A ferromagnet with one antiferromagnetic bond on a graph of seven sites and twelve bonds

For spins ½, Dᵢⱼ = 1/4 − Sᵢ·Sⱼ projects a pair on its singlet. Up to which K is the polarized state, of energy 0, a ground state?
  (a) H = 4D₁₂ + 4D₁₃ + 4D₂₄ + 4D₃₆ + 4D₃₇ + D₄₅ + D₄₆ + D₄₇ + D₅₆ + D₅₇ + D₆₇ − K·D₂₅
  (b) H = 3D₁₂ + 3D₁₃ + D₂₄ + D₂₅ + D₃₆ + D₃₇ + 3D₄₅ + 3D₄₇ + 3D₅₆ + 3D₅₇ + 3D₆₇ − K·D₄₆
  (c) H = 4D₁₂ + 4D₁₃ + D₂₄ + D₂₅ + D₃₆ + D₃₇ + 3D₄₅ + 3D₄₆ + 3D₄₇ + 3D₅₆ + 3D₆₇ − K·D₅₇

Bounds are rounded outwards (lower ones down, upper ones up).

(a) By the octopus inequality of Caputo, Liggett and Richthammer, a star of positive couplings obeys Σᵢ JᵢDₖᵢ ≥ Σ JᵢJⱼDᵢⱼ/ΣJ, summed over the pairs of its ends, just as a star of conductances equals a mesh. Remove sites 1, 3, 4, 6 and 7 in turn:
  4D₁₂ + 4D₁₃ ≥ 2D₂₃
  2D₂₃ + 4D₃₆ + 4D₃₇ ≥ (4/5)D₂₆ + (4/5)D₂₇ + (8/5)D₆₇, making (13/5)D₆₇
  4D₂₄ + D₄₅ + D₄₆ + D₄₇ ≥ (4/7)D₂₅ + (4/7)D₂₆ + (4/7)D₂₇ + (1/7)D₅₆ + (1/7)D₅₇ + (1/7)D₆₇, making (48/35)D₂₆, (48/35)D₂₇, (8/7)D₅₆, (8/7)D₅₇ and (96/35)D₆₇
  (48/35)D₂₆ + (8/7)D₅₆ + (96/35)D₆₇ ≥ (48/161)D₂₅ + (576/805)D₂₇ + (96/161)D₅₇, making (20/23)D₂₅, (48/23)D₂₇ and (40/23)D₅₇
  (48/23)D₂₇ + (40/23)D₅₇ ≥ (240/253)D₂₅, making (20/11)D₂₅
So H ≥ (20/11 − K)D₂₅, whatever the number of flipped spins.

One flipped spin with amplitudes cᵢ has 2⟨ψ|Dᵢⱼ|ψ⟩ = (cᵢ − cⱼ)². Take the network's voltages, in reverse order: c₂ = 11, c₅ = 0,
  c₇ = (5c₅ + 6c₂)/11 = 6
  c₆ = (5c₅ + 12c₇ + 6c₂)/23 = 6
  c₄ = (4c₂ + c₅ + c₆ + c₇)/7 = 8
  c₃ = (2c₆ + 2c₇ + c₂)/5 = 7
  c₁ = (c₂ + c₃)/2 = 9
Then 2⟨ψ|H|ψ⟩ = 4·2² + 4·2² + 4·3² + 4·1² + 4·1² + 8² + 2² + 2² + 6² + 6² − 11²K = 220 − 121K. The threshold is exactly K = 20/11 ≈ 1.8182.

Subtracting the mean of c leaves this unchanged, and makes the squared norm 387 − 47²/7 = 500/7. At K = 2, then, the ground-state energy is at least 20/11 − 2 = −2/11 ≥ −0.1819 and at most (220 − 242)/(2·(500/7)) = −0.154. Numerically (uncertified) it is −0.155.

(b) Remove sites 1, 2, 3, 5 and 7 in turn:
  3D₁₂ + 3D₁₃ ≥ (3/2)D₂₃
  (3/2)D₂₃ + D₂₄ + D₂₅ ≥ (3/7)D₃₄ + (3/7)D₃₅ + (2/7)D₄₅, making (23/7)D₄₅
  (3/7)D₃₄ + (3/7)D₃₅ + D₃₆ + D₃₇ ≥ (9/140)D₄₅ + (3/20)D₄₆ + (3/20)D₄₇ + (3/20)D₅₆ + (3/20)D₅₇ + (7/20)D₆₇, making (67/20)D₄₅, (63/20)D₄₇, (63/20)D₅₆, (63/20)D₅₇ and (67/20)D₆₇
  (67/20)D₄₅ + (63/20)D₅₆ + (63/20)D₅₇ ≥ (4221/3860)D₄₆ + (4221/3860)D₄₇ + (3969/3860)D₆₇, making (240/193)D₄₆, (819/193)D₄₇ and (845/193)D₆₇
  (819/193)D₄₇ + (845/193)D₆₇ ≥ (53235/24704)D₄₆, making (435/128)D₄₆
So H ≥ (435/128 − K)D₄₆.

The voltages are c₄ = 128, c₆ = 0,
  c₇ = (63c₄ + 65c₆)/128 = 63
  c₅ = (67c₄ + 63c₆ + 63c₇)/193 = 65
  c₃ = (7c₆ + 7c₇ + 3c₄ + 3c₅)/20 = 51
  c₂ = (2c₄ + 2c₅ + 3c₃)/7 = 77
  c₁ = (c₂ + c₃)/2 = 64
Then 2⟨ψ|H|ψ⟩ = 3·13² + 3·13² + 51² + 12² + 51² + 12² + 3·63² + 3·65² + 3·65² + 3·2² + 3·63² − 128²K = 55680 − 16384K. The threshold is exactly K = 435/128 ≈ 3.3984.

The squared norm becomes 37204 − 448²/7 = 8532. At K = 4, then, the ground-state energy is at least 435/128 − 4 = −77/128 ≥ −0.6016 and at most (55680 − 65536)/(2·8532) = −1232/2133 ≤ −0.5775. Numerically it is −0.582.

(c) Remove sites 1, 2, 3, 4 and 6 in turn:
  4D₁₂ + 4D₁₃ ≥ 2D₂₃
  2D₂₃ + D₂₄ + D₂₅ ≥ (1/2)D₃₄ + (1/2)D₃₅ + (1/4)D₄₅, making (13/4)D₄₅
  (1/2)D₃₄ + (1/2)D₃₅ + D₃₆ + D₃₇ ≥ (1/12)D₄₅ + (1/6)D₄₆ + (1/6)D₄₇ + (1/6)D₅₆ + (1/6)D₅₇ + (1/3)D₆₇, making (10/3)D₄₅, (19/6)D₄₆, (19/6)D₄₇, (19/6)D₅₆ and (10/3)D₆₇
  (10/3)D₄₅ + (19/6)D₄₆ + (19/6)D₄₇ ≥ (95/87)D₅₆ + (95/87)D₅₇ + (361/348)D₆₇, making (247/58)D₅₆, (73/58)D₅₇ and (507/116)D₆₇
  (247/58)D₅₆ + (507/116)D₆₇ ≥ (9633/4466)D₅₇, making (263/77)D₅₇
So H ≥ (263/77 − K)D₅₇.

The voltages are c₅ = 154, c₇ = 0,
  c₆ = (38c₅ + 39c₇)/77 = 76
  c₄ = (20c₅ + 19c₆ + 19c₇)/58 = 78
  c₃ = (2c₆ + 2c₇ + c₄ + c₅)/6 = 64
  c₂ = (c₄ + c₅ + 2c₃)/4 = 90
  c₁ = (c₂ + c₃)/2 = 77
Then 2⟨ψ|H|ψ⟩ = 4·13² + 4·13² + 12² + 64² + 12² + 64² + 3·76² + 3·2² + 3·78² + 3·78² + 3·76² − 154²K = 81004 − 23716K. The threshold is exactly K = 263/77 ≈ 3.4156.

The squared norm becomes 53701 − 539²/7 = 12198. At K = 4, then, the ground-state energy is at least 263/77 − 4 = −45/77 ≥ −0.5845 and at most (81004 − 94864)/(2·12198) = −1155/2033 ≤ −0.5681. Numerically it is −0.571.